The order of the low levels of LiHeH₂⁵⁺ (line with spacings R, 2R and R, R = 1.25 bohr)

Two electrons move in the continuum around fixed nuclei: He, H(1), Li and H(2) lie on a line in that order, with spacings R, 2R and R, where R = 1.25. In atomic units Ĥ = h₁ + h₂ + 1/r₁₂, with h = −∇²/2 − 2/r_He − 1/r_H(1) − 3/r_Li − 1/r_H(2). Energies omit the nuclear repulsion, 2/1.25 + 3/1.25 + 3/2.5 + 1/3.75 + 6/3.75 + 2/5 ≈ 7.467. The point group is C∞v, of whose rotations about the z axis only multiples of 45° are used to sort the states. Levels are numbered 1¹Σ⁺, 2¹Σ⁺, … in each sector. How much of their order can be proved?

Bounds are rounded outwards (lower ones down, upper ones up). Gaps come from the printed numbers.

The states of h below −1.58 are counted by the eigenvalues above 1 of its Birman–Schwinger kernel. Expanding that in 1540 Sturmians, with a bound on the rest, shows that eigenvalue number 16 is at most 0.981, so there are only 15: 7×σ + 3×π + δ. Gaussian orbitals |i⟩ approximate those, and 3×π + 5×σ more allow for correlation. Bounds on their residuals prove h ≥ Σ eᵢ|i⟩⟨i| − 1.58(1 − P), where P projects on all 26. These are the main ones used below, with their radius about the centre of charge, their mean inverse distance from each kind of centre (which shows where they sit) and their e:

orbital | √⟨r²⟩ | ⟨1/r_He⟩ | ⟨1/r_H(1)⟩ | ⟨1/r_Li⟩ | ⟨1/r_H(2)⟩ | e
1σ | 1.39 | 0.27 | 0.40 | 3.00 | 0.82 | −6.251
2σ | 2.36 | 1.82 | 1.02 | 0.30 | 0.22 | −3.916
3σ | 2.04 | 0.43 | 0.55 | 0.79 | 0.97 | −3.077
4σ | 2.20 | 0.54 | 0.67 | 0.76 | 0.79 | −2.849
1π | 1.9 | 0.27 | 0.39 | 0.84 | 0.59 | −2.599
5σ | 2.1 | 0.59 | 0.80 | 0.68 | 0.40 | −2.258
2π | 2.4 | 0.56 | 0.62 | 0.39 | 0.30 | −2.094

Without repulsion a configuration has its bare energy, the sum of its e. A state with an electron outside P is only known to lie above −6.251 − 1.58 = −7.831, a ceiling on every bound from these orbitals. Bazley's projection restores part of the repulsion: by Cauchy–Schwarz, 1/r₁₂ is at least the operator that is (Q r₁₂ Q)⁻¹ on a set Q of configurations and 0 elsewhere, so that replacement lowers every level. Here Q holds all 676 products, and the true Ĥ in the same space gives upper bounds (27 s). Each gap is relative to the level's distance below the one-electron ion at −6.238.

level | leading configuration (uncertified) | its bare energy | lower | upper | gap
1¹Σ⁺ | (1σ)² 96% | −6.251 − 6.251 = −12.502 | −10.932 | −10.744 | 4.2%
1³Σ⁺ | 1σ 2σ over 99% | −6.251 − 3.916 = −10.167 | −9.876 | −9.857 | 0.53%
2¹Σ⁺ | 1σ 2σ over 99% | −6.251 − 3.916 = −10.167 | −9.875 | −9.856 | 0.53%
2³Σ⁺ | 1σ 3σ 69% | −6.251 − 3.077 = −9.328 | −8.748 | −8.726 | 0.88%
3¹Σ⁺ | 1σ 3σ 62% | −6.251 − 3.077 = −9.328 | −8.720 | −8.693 | 1.1%
3³Σ⁺ | 1σ 4σ 70% | −6.251 − 2.849 = −9.100 | −8.490 | −8.448 | 1.9%
4¹Σ⁺ | 1σ 4σ 60% | −6.251 − 2.849 = −9.100 | −8.385 | −8.288 | 4.7%
1³Π | 1σ 1π 80% | −6.251 − 2.599 = −8.850 | −8.203 | −8.166 | 1.9%
1¹Π | 1σ 1π 62% | −6.251 − 2.599 = −8.850 | −8.168 | −8.123 | 2.4%
4³Σ⁺ | 1σ 5σ 90% | −6.251 − 2.258 = −8.509 | −7.995 | −7.959 | 2.1%
2³Π | 1σ 2π 77% | −6.251 − 2.094 = −8.345 | −7.974 | −7.934 | 2.4%
2¹Π | 1σ 2π 59% | −6.251 − 2.094 = −8.345 | −7.951 | −7.885 | 4.0%
5¹Σ⁺ | 1σ 5σ 70% | −6.251 − 2.258 = −8.509 | −7.943 | −7.880 | 3.8%

The same calculation puts every other level at −7.831 or above, so exactly 5·1 + 2·2 + 4·3 + 2·6 = 33 states lie lower, counting each level's spin and spatial degeneracy. The proved order is 1¹Σ⁺ < {1³Σ⁺, 2¹Σ⁺} < 2³Σ⁺ < 3¹Σ⁺ < 3³Σ⁺ < 4¹Σ⁺ < {1³Π, 1¹Π} < {4³Σ⁺, 2³Π, 2¹Π, 5¹Σ⁺}, with chains of overlapping enclosures in braces. Within braces, 4³Σ⁺ lies below 2¹Π and 5¹Σ⁺.

Separate Temple–Lehmann bounds with correlated Gaussians narrow 1¹Σ⁺ to [−10.7585870, −10.7585654], 1³Σ⁺ to [−9.8578450, −9.8577882] and 1³Π to [−8.17938, −8.17620]. That sharpens the order to 1¹Σ⁺ < {2¹Σ⁺, 1³Σ⁺} < 2³Σ⁺ < 3¹Σ⁺ < 3³Σ⁺ < 4¹Σ⁺ < 1³Π < 1¹Π < {4³Σ⁺, 2³Π, 2¹Π, 5¹Σ⁺}. Within braces, 4³Σ⁺ lies below 2¹Π and 5¹Σ⁺.

Where one configuration makes up at least half of both a triplet and a singlet of the same symmetry, the best of these enclosures test Hund's rule. The means are those of the pure configuration in each spin:

configuration | levels | ⟨r₁₂⟩ | ⟨1/r₁₂⟩ | singlet − triplet | lower level
1σ 2σ | 1³Σ⁺, 2¹Σ⁺ | 3.54, 3.54 | 0.296, 0.297 | [−0.0172118, 0.0018450] | undecided
1σ 3σ | 2³Σ⁺, 3¹Σ⁺ | 1.77, 1.67 | 0.700, 0.824 | [0.006, 0.055] | triplet
1σ 4σ | 3³Σ⁺, 4¹Σ⁺ | 2.12, 2.08 | 0.581, 0.716 | [0.063, 0.202] | triplet
1σ 1π | 1³Π, 1¹Π | 1.62, 1.51 | 0.743, 0.873 | [0.00820, 0.05638] | triplet
1σ 5σ | 4³Σ⁺, 5¹Σ⁺ | 2.36, 2.33 | 0.543, 0.644 | [0.016, 0.115] | triplet
1σ 2π | 2³Π, 2¹Π | 3.12, 3.11 | 0.376, 0.390 | [−0.017, 0.089] | undecided